Proving the ground-state spin of ions of spin 1/2 and 3/2 joined by a ligand at 100° as the hopping varies

The cluster has six orbitals and eight electrons, with model parameters in eV:
- ion A: orbital d₁ at ε = −1; U = 3
- ligand L: orbitals x and y at ε = −6; U = 4, J = 1.2
- ion B: orbitals d₁, d₂ and d₃ at ε = −5; U = 3, J = 0.5
Each atom has Σ εᵢnᵢ + U Σ nᵢ↑nᵢ↓, plus Kanamori's (U − 5J/2)nᵢnⱼ − 2J Sᵢ·Sⱼ + J(c†ᵢ↑c†ᵢ↓cⱼ↓cⱼ↑ + h.c.) for each pair of its orbitals. The hopping −t Σσ (c†ᵢσ cⱼσ + h.c.) has t = 0.77 for A(d₁)–L(x); t = −0.77 for B(d₁)–L(x); t = 0.64 for A(d₁)–L(y) and B(d₁)–L(y).

Let H(λ) be this Hamiltonian with every hopping multiplied by λ. E(S) is the finite model's lowest energy with eight electrons and total spin S. Which spin is lowest at each point of 1.6 ≤ λ ≤ 2.4?

Lower bounds are rounded down, intervals where the spin is proved are rounded inwards, and those that contain a crossing outwards. Percentages come from the printed intervals.

Values on a grid prove nothing in between, but each E is a minimum of functions linear in λ, and so is concave. It therefore lies above the chord through any two lower bounds, between their points, and below the straight line ⟨H(λ)⟩ of any one trial state, whose slope is that state's hopping energy per unit λ. The lower bounds below come from verified Cholesky factorizations (the numbers of multiplets are 105 for S = 1 and 15 for S = 2; 0.1 s in all), and the lines from the lowest state at each point, rounded upwards.

λ | E(1) ≥ | line above E(1) | E(2) ≥ | line above E(2) | other spins ≥
1.6 | −25.2168 | −22.5911 − 1.6409λ | −25.2485 | −22.5797 − 1.6679λ | −24.7872
2 | −25.8959 | −22.4009 − 1.7474λ | −25.9362 | −22.4107 − 1.7626λ | −25.7885
2.15 | −26.1815 | −20.559 − 2.615λ | −26.2026 | −22.3578 − 1.7882λ | −26.1750
2.4 | −26.8421 | −20.4389 − 2.6679λ | −26.6541 | −22.2797 − 1.8226λ | −26.8300

The lines above E(2) from λ = 1.6 and 2 meet at λ ≈ 1.7846, at a height of −25.5562. The nearest rival chord, under E(1), is at −25.5302 there and clears both ends too, so S = 2 on that whole interval. Between λ = 2.15 and 2.4, the chord under E(1) minus the line −22.3578 − 1.7882λ above E(2) goes from 0.02093 to −0.19262, which gives S = 2 from 2.15 up to 2.1745. Between λ = 2.4 and 2.15, the chord under E(2) minus the line −20.4389 − 2.6679λ above E(1) goes from 0.18776 to −0.027715, which gives S = 1 from 2.4 down to 2.183. The points were chosen one at a time, each near the middle of a long stretch that was still open. Using every interval's chords and the lines from its two ends, they decide this much:

point added | proved | share of the range left open
1.6 and 2.4 | S = 2 on (1.6, 1.686); S = 1 on (2.297, 2.4) | 76%
2 | S = 2 on (1.6, 2.066); S = 1 on (2.216, 2.4) | 19%
2.15 | S = 2 on (1.6, 2.1745); S = 1 on (2.1764, 2.4) | 0.24%

The quintet and the triplet cross somewhere in 2.1745 ≤ λ ≤ 2.1764. At λ = 2.15 their lines' slopes are −1.7882 and −2.615, so raising λ favours the triplet.